Certifying the spin gap of a ring of 7 sites with bonds to first and second neighbours in the Hubbard model

The seven sites have one orbital each, and the 14 bonds are 1–2–…–7, 1–3, 1–6, 1–7, 2–4, 2–7, 3–5, 4–6 and 5–7. The Hamiltonian is H = −t Σ hᵢⱼ + U Σ nᵢ↑nᵢ↓, where hᵢⱼ = Σσ (c†ᵢσ cⱼσ + h.c.) hops along a bond. Here t = −1 and U = 3, so energies are in units of |t|.

For four electrons in this finite lattice model, E(S) is the lowest energy with total spin S. Which spin lies lowest, and by how much?

Bounds are rounded outwards (lower ones down, upper ones up). Gaps and percentages come from the rounded numbers.

The one-electron levels are −2.247 (twice), −0.555 (twice), 0.802 (twice) and 4, so four free electrons close a shell below a gap of 1.692.

S | multiplets | free electrons | E(S) ≤ (numerical eigenvector)
0 | 196 | −8.99 | −7.772
1 | 210 | −7.30 | −6.474
2 | 35 | −5.60 | −5.603

The trial states suggest Δ = E(1) − E(0) ≈ 1.298, but a positive lower bound on Δ needs a lower bound on E(1) above −7.772. We minimize ⟨H⟩ over moments for which ⟨A†B⟩ is a positive semidefinite matrix, and verify the dual solution in interval arithmetic. The sector enters as ⟨A†Z⟩ = 0 for Z = Σnᵢ − 4 and the total Sᶻ − S and S⁺, which annihilate a multiplet's top state. Operators that lead to an impossible sector are set to annihilate the state. Moments are averaged over the 14 permutations of the sites that preserve H. Rung 0 draws A and B from 1, cᵢσ, nᵢ, nᵢ↑nᵢ↓, cᵢ↑cᵢ↓ and the spins Sᵢ, and each later rung adds a family, all together with adjoints, spin-rotated images and i ↔ j.

rung | added | moments | seconds | E(0) ≥ | E(1) ≥ | Δ ≥ | Δ ≤
0 | – | 20 and 33 | 0.07 | −8.988 | −7.296 | 0.476 | 2.514
1 | nᵢ↓cᵢ↑ on the 7 sites | 26 and 45 | 0.09 | −8.004 | −7.118 | 0.654 | 1.530
2 | Sᶻᵢcⱼ↑ + S⁻ᵢcⱼ↓ on the 14 bonds | 73 and 147 | 0.2 | −7.846 | −6.938 | 0.834 | 1.372
3 | Sᶻᵢcₖ↑ + S⁻ᵢcₖ↓ on the 7 pairs i, k two bonds apart | 104 and 222 | 0.3 | −7.814 | −6.825 | 0.947 | 1.340
4 | c†c and cc on all 21 pairs (the D, Q and G conditions) | 146 and 324 | 1 | −7.792 | −6.485 | 1.287 | 1.318
5 | nᵢcⱼ↑ on the 14 bonds | 206 and 461 | 2.1 | −7.786 | −6.485 | 1.287 | 1.312
6 | c†ⱼ↓cᵢ↑cᵢ↓ on the 14 bonds | 297 and 656 | 3.7 | −7.778 | −6.485 | 1.287 | 1.304

Rung 0 is the first to prove Δ > 0, and the last bracket is 1.3% as wide as the expected gap. For the other spins, a certified diagonalization gives E(2) ≥ −5.604. So the ground state is a singlet, and these bounds put every other spin at least 1.287 higher. Here the sectors are small enough for verified Cholesky factorizations of H − E. With the numerical eigenvectors they give −7.7724 ≤ E(0) ≤ −7.7723 and −6.4747 ≤ E(1) ≤ −6.4746, so 1.2976 ≤ Δ ≤ 1.2978. The differences of each rung's two lower bounds, 0.886, 0.908, 0.989, 1.307, 1.301 and 1.293 from rung 1 on, are only estimates. At rung 6, a rotation-invariant mixture with only ⟨S²⟩ ≥ 2 has 297 moments and gives E(1) ≥ −7.107, a loss of 0.622. Keeping Sᶻ = 1 but dropping the condition on S⁺ gives −6.485, with no loss at these digits.

Some uncertified moments at rung 6, beside the symmetry-averaged trial states', are:

moment | S = 0, optimum | S = 0, trial | S = 1, optimum | S = 1, trial
⟨Sᶻ₁⟩ | 0.000 | 0.000 | 0.143 | 0.143
⟨h₁₂⟩ | −0.260 | −0.259 | −0.431 | −0.431
⟨h₁₃⟩ | −0.967 | −0.969 | −0.563 | −0.563
electrons per orbital at −2.247 | 1.915 | 1.918 | 1.441 | 1.441
electrons per orbital at −0.555 | 0.055 | 0.052 | 0.513 | 0.514
electrons per orbital at 0.802 | 0.025 | 0.024 | 0.043 | 0.042
electrons per orbital at 4.000 | 0.010 | 0.011 | 0.005 | 0.005

For other values of U the first rungs give these lower bounds on Δ.

U | E(0) ≤ | E(1) ≤ | difference | rung 1 | rung 2 | rung 3 | rung 4 | rung 5 | rung 6
−8 | −18.715 | −13.453 | 5.262 | 3.987 | 4.212 | 4.468 | 5.207 | 5.207 | 5.207
−2 | −10.437 | −8.410 | 2.027 | 1.394 | 1.509 | 1.585 | 2.018 | 2.018 | 2.019
1 | −8.480 | −6.928 | 1.552 | 1.257 | 1.335 | 1.385 | 1.549 | 1.549 | 1.549
2 | −8.083 | −6.664 | 1.419 | 0.919 | 1.054 | 1.141 | 1.412 | 1.412 | 1.412
4 | −7.527 | −6.334 | 1.193 | 0.445 | 0.662 | 0.791 | 1.179 | 1.179 | 1.179
8 | −6.939 | −6.027 | 0.912 | −0.054 | 0.255 | 0.413 | 0.888 | 0.888 | 0.888
16 | −6.485 | −5.808 | 0.677 | −0.435 | −0.053 | 0.122 | 0.640 | 0.640 | 0.640